Anticommuting sets for the Ising model in a tilted field on a star with three arms

Each site has a spin ½ with Pauli matrices X, Y, Z, and a string is a product of these. Enclose the lowest eigenvalue E₀ of
  (a) H = −Z₁Z₂ − Z₁Z₃ − Z₁Z₄ − X₁ − X₂ − 5X₃ − 3X₄ − 2Z₁ − Z₂ − Z₃ − Z₄
  (b) H = −Z₁Z₂ − 2Z₁Z₃ − 2Z₁Z₄ − 4X₁ − 4X₂ − X₃ − X₄ − Z₁ − 2Z₂ − 2Z₃ − 2Z₄

Bounds are rounded outwards (lower ones down, upper ones up). Percentages come from the rounded numbers as printed.

(a) Giving each term its own lowest eigenvalue, E₀ ≥ −18. These terms anticommute:
  Z₁Z₂ with X₁, X₂
  Z₁Z₃ with X₁, X₃
  Z₁Z₄ with X₁, X₄
  X₁ with Z₁
  X₂ with Z₂
  X₃ with Z₃
  X₄ with Z₄
A sum Σ aP of mutually anticommuting strings squares to Σ a², so it is at least −√(Σ a²). Splitting the terms into such groups,
  −X₁ − 2Z₁ ≥ −√(1 + 4) = −√5
  −X₂ − Z₂ ≥ −√(1 + 1) = −√2
  −5X₃ − Z₃ ≥ −√(25 + 1) = −√26
  −3X₄ − Z₄ ≥ −√(9 + 1) = −√10
  −Z₁Z₂ − Z₁Z₃ − Z₁Z₄ ≥ −3 (term by term)
and E₀ ≥ −3 − √2 − √5 − √10 − √26 ≥ −14.9116.

Putting a = ⟨P⟩ gives Σ⟨P⟩² ≤ 1 on any such set. These inequalities can be added with weights, even where the sets overlap. The weighted sets
  4 × {X₁, Z₁}
  2 × {X₂, Z₂}
  2 × {Z₁Z₂, X₂}
  5 × {X₃, Z₃}
  5 × {Z₁Z₃, X₃}
  3 × {X₄, Z₄}
  3 × {Z₁Z₄, X₄}
add up to 2⟨Z₁Z₂⟩² + 5⟨Z₁Z₃⟩² + 3⟨Z₁Z₄⟩² + 4⟨X₁⟩² + 4⟨X₂⟩² + 10⟨X₃⟩² + 6⟨X₄⟩² + 4⟨Z₁⟩² + 2⟨Z₂⟩² + 5⟨Z₃⟩² + 3⟨Z₄⟩² ≤ 24. By Cauchy–Schwarz, with each squared coupling divided by its coefficient in that sum,
  ⟨H⟩² ≤ 24·(1/2 + 1/5 + 1/3 + 1/4 + 1/4 + 25/10 + 9/6 + 4/4 + 1/2 + 1/5 + 1/3) = 908/5,
so E₀ ≥ −13.4760.

For an upper bound, take these blocks side by side (unnormalized, with Z = 1 on ↑):
  7|↑⟩ + |↓⟩ on site 1, with ⟨X₁⟩ = 7/25, ⟨Z₁⟩ = 24/25
  4|↑⟩ + |↓⟩ on site 2, with ⟨X₂⟩ = 8/17, ⟨Z₂⟩ = 15/17
  3|↑⟩ + 2|↓⟩ on site 3, with ⟨X₃⟩ = 12/13, ⟨Z₃⟩ = 5/13
  2|↑⟩ + |↓⟩ on site 4, with ⟨X₄⟩ = 4/5, ⟨Z₄⟩ = 3/5
A term's mean is the product of its parts' means in the blocks. This gives ⟨H⟩ = −(24/25)·(15/17) − (24/25)·(5/13) − (24/25)·(3/5) − 7/25 − 8/17 − 5·(12/13) − 3·(4/5) − 2·(24/25) − 15/17 − 5/13 − 3/5 ≤ −13.3452.

Hence −13.4760 ≤ E₀ ≤ −13.3452, a gap of 0.98% of the trial energy's depth below the spectrum's mean (at 0). Numerically (uncertified) E₀ ≈ −13.3649, so the lower bound has 85% of the slack. In the numerical ground state the sets have Σ⟨P⟩² ≈ 1.00, 1.00, 0.95, 1.00, 0.99, 1.00, 0.99. Equality in the bound would need, among other things, ⟨X₁⟩ ≈ 0.45, ⟨X₄⟩ ≈ 0.89 and ⟨Z₁Z₄⟩ ≈ 0.59, where that state has 0.27, 0.84 and 0.53.

(b) Term by term, E₀ ≥ −22. Grouping the terms,
  −4X₁ − 2Z₁Z₃ ≥ −√(16 + 4) = −2√5
  −4X₂ − 2Z₂ ≥ −√(16 + 4) = −2√5
  −X₃ − 2Z₃ ≥ −√(1 + 4) = −√5
  −X₄ − 2Z₄ ≥ −√(1 + 4) = −√5
  −Z₁ − Z₁Z₂ − 2Z₁Z₄ ≥ −4 (term by term)
and E₀ ≥ −4 − 6√5 ≥ −17.4165.

The weighted sets
  3 × {X₁, Z₁}
  8 × {X₂, Z₂}
  4 × {Z₁Z₂, X₂}
  5 × {X₃, Z₃}
  6 × {Z₁Z₃, X₁}
  5 × {X₄, Z₄}
  6 × {Z₁Z₄, X₁}
add up to 4⟨Z₁Z₂⟩² + 6⟨Z₁Z₃⟩² + 6⟨Z₁Z₄⟩² + 15⟨X₁⟩² + 12⟨X₂⟩² + 5⟨X₃⟩² + 5⟨X₄⟩² + 3⟨Z₁⟩² + 8⟨Z₂⟩² + 5⟨Z₃⟩² + 5⟨Z₄⟩² ≤ 37. By Cauchy–Schwarz,
  ⟨H⟩² ≤ 37·(1/4 + 4/6 + 4/6 + 16/15 + 16/12 + 1/5 + 1/5 + 1/3 + 4/8 + 4/5 + 4/5) = 15133/60,
so E₀ ≥ −15.8814.

For an upper bound, take these blocks side by side:
  3|↑⟩ + |↓⟩ on site 1, with ⟨X₁⟩ = 3/5, ⟨Z₁⟩ = 4/5
  2|↑⟩ + |↓⟩ on site 2, with ⟨X₂⟩ = 4/5, ⟨Z₂⟩ = 3/5
  6|↑⟩ + |↓⟩ on site 3, with ⟨X₃⟩ = 12/37, ⟨Z₃⟩ = 35/37
  6|↑⟩ + |↓⟩ on site 4, with ⟨X₄⟩ = 12/37, ⟨Z₄⟩ = 35/37
This gives ⟨H⟩ = −(4/5)·(3/5) − 2·(4/5)·(35/37) − 2·(4/5)·(35/37) − 4·(3/5) − 4·(4/5) − 12/37 − 12/37 − 4/5 − 2·(3/5) − 2·(35/37) − 2·(35/37) ≤ −15.5394.

Hence −15.8814 ≤ E₀ ≤ −15.5394, a gap of 2.2% of the trial energy's depth below the spectrum's mean (at 0). Numerically E₀ ≈ −15.5817, so the lower bound has 88% of the slack. In the ground state the sets have Σ⟨P⟩² ≈ 0.99, 1.00, 0.90, 1.00, 0.96, 1.00, 0.96. Equality in the bound would need, among other things, ⟨X₃⟩ ≈ 0.47, ⟨X₄⟩ ≈ 0.47 and ⟨Z₁Z₂⟩ ≈ 0.58, where that state has 0.28, 0.28 and 0.48.